The best order of 6 unequal ions in a linear harmonic trap

6 classical particles move on the x axis: 3 of kind A (charge q = 2, trap energy 0.5x²), 1 of kind B (charge q = 3, trap energy 0.5x²), 1 of kind C (charge q = 6, trap energy 0.5x²) and 1 of kind D (charge q = 9, trap energy 0.5x²). A pair at distance r adds qq′/r. Find the order in the ground state, and enclose its energy E₀.

Bounds, including the cost of other orders, are rounded outwards (lower ones down, upper ones up), and the closest rival's energy down and its slack up. Percentages come from the printed bounds.

Clusters first. Write each trap energy as kx²/2. The k total 6, so Lagrange's identity bounds the trap energy below by Σ_pairs kk′r²/12, and each pair can be minimized alone.
pair | number | energy | best r | minimum
AA | 3 | (1/12)r² + 4/r | 2.884 | 2.0801
AB | 3 | (1/12)r² + 6/r | 3.302 | 2.7257
AC | 3 | (1/12)r² + 12/r | 4.16 | 4.3267
AD | 3 | (1/12)r² + 18/r | 4.762 | 5.6696
BC | 1 | (1/12)r² + 18/r | 4.762 | 5.6696
BD | 1 | (1/12)r² + 27/r | 5.451 | 7.4293
CD | 1 | (1/12)r² + 54/r | 6.868 | 11.7933
So E₀ ≥ 69.29. The sum of a triple's three such pair energies has the minimum (certified as below) AAA 6.962 (×1), AAB 8.258 (×3), AAC 11.466 (×3), AAD 14.154 (×3), BAC 13.363 (×3), BAD 16.425 (×3), CAD 22.157 (×3), CBD 25.874 (×1). Each pair lies in 4 triples, and dividing the total by 4 gives E₀ ≥ 72.57. The 15 clusters of 4, divided by 6, give 75.30. The 6 clusters of 5, divided by 4, give 77.74.

In a fixed order each pair energy is convex in x′ − x, so it lies above its tangent at trial positions, a constant force qq′/r². The particles then decouple. With G the net force on one from the others, minimizing kx²/2 − Gx gives E ≥ E_trial − Σ (kx − G)²/(2k) for that whole order. Take CBAAAD at −4.66, −2.04, −0.58, 0.6, 1.86, 4.83. For each later particle, a row gives the distance, the pair energy and the force on that particle.
C₁ | 2.62, 6.8702, 2.622 | 4.08, 2.9412, 0.721 | 5.26, 2.2814, 0.434 | 6.52, 1.8405, 0.282 | 9.49, 5.6902, 0.6
B₂ | 1.46, 4.1096, 2.815 | 2.64, 2.2727, 0.861 | 3.9, 1.5385, 0.394 | 6.87, 3.9301, 0.572
A₃ | 1.18, 3.3898, 2.873 | 2.44, 1.6393, 0.672 | 5.41, 3.3272, 0.615
A₄ | 1.26, 3.1746, 2.52 | 4.23, 4.2553, 1.006
A₅ | 2.97, 6.0606, 2.041
particle | G | kx | slack
C₁ | −4.659 | −4.66 | 5.0×10⁻⁷
B₂ | −2.02 | −2.04 | 0.00020
A₃ | −0.624 | −0.58 | 0.00097
A₄ | 0.642 | 0.6 | 0.00088
A₅ | 1.827 | 1.86 | 0.00054
D₆ | 4.834 | 4.83 | 8.0×10⁻⁶
The rows' pair energies sum to 19.6235 + 11.8509 + 8.3563 + 7.4299 + 6.0606, and the trap adds 26.6811. The minimum for CBAAAD is therefore in [79.9997, 80.0023].

trial for CBAAAD | lower | upper | gap/E₀
equal spacing 1.9 from −4.75, matched to the equilibrium | 44 | 86 | 52%
equilibrium rounded to 0.1 | 79.75 | 80.03 | 0.35%
equilibrium rounded to 0.01 | 79.9997 | 80.0023 | 0.0032%
equilibrium rounded to 0.001 | 80.002110 | 80.002125 | 1.9×10⁻⁵%
Measured from the final upper bound, the cluster bounds leave 13%, 9.3%, 5.9% and 2.8%.

The closest rival, CAAABD, taken at −4.46, −2.02, −0.78, 0.4, 1.85, 5.02, has the unbalanced forces −0.003, −0.013, −0.008, −0.033, 0.037, 0.009, so it can't go below its energy less its slack, 80.190 − 0.002 = 80.188. Certifying all 60 orders (up to reflection) at their equilibria, in interval arithmetic, took 0.09 s. The table has the lowest 14 and the highest two.
rank | order | spacings | E, at least
1 | CBAAAD | 2.62, 1.46, 1.18, 1.25, 2.97 | 80.002123
2 | CAAABD | 2.44, 1.24, 1.18, 1.46, 3.17 | 80.190
3 | CABAAD | 2.44, 1.41, 1.37, 1.26, 2.97 | 80.595
4 | CAABAD | 2.44, 1.24, 1.36, 1.43, 2.98 | 80.656
5 | BCAAAD | 2.22, 1.93, 1.20, 1.25, 2.98 | 84.49
6 | ACAABD | 1.82, 1.93, 1.20, 1.46, 3.17 | 86.21
7 | BAAACD | 1.68, 1.20, 1.16, 1.87, 3.67 | 86.33
8 | ACABAD | 1.81, 1.93, 1.38, 1.42, 2.98 | 86.76
9 | ACBAAD | 1.80, 2.13, 1.37, 1.25, 2.98 | 86.82
10 | BACAAD | 1.68, 1.73, 1.78, 1.27, 2.99 | 87.08
11 | BAACAD | 1.67, 1.20, 1.72, 1.83, 3.02 | 87.66
12 | ABAACD | 1.48, 1.41, 1.17, 1.87, 3.67 | 88.03
13 | BDAAAC | 2.51, 2.28, 1.20, 1.24, 2.45 | 88.46
14 | AABACD | 1.33, 1.32, 1.36, 1.88, 3.66 | 88.95
59 | AADCBA | 1.29, 1.89, 2.86, 1.91, 1.40 | 105.16
60 | AACDBA | 1.28, 1.62, 2.85, 2.21, 1.40 | 105.41
The first equilibrium's energy is at most 80.002124. So 80.002123 ≤ E₀ ≤ 80.002124, and the ground state is CBAAAD. Any inequivalent order costs at least 0.18 more, about 0.22% of E₀.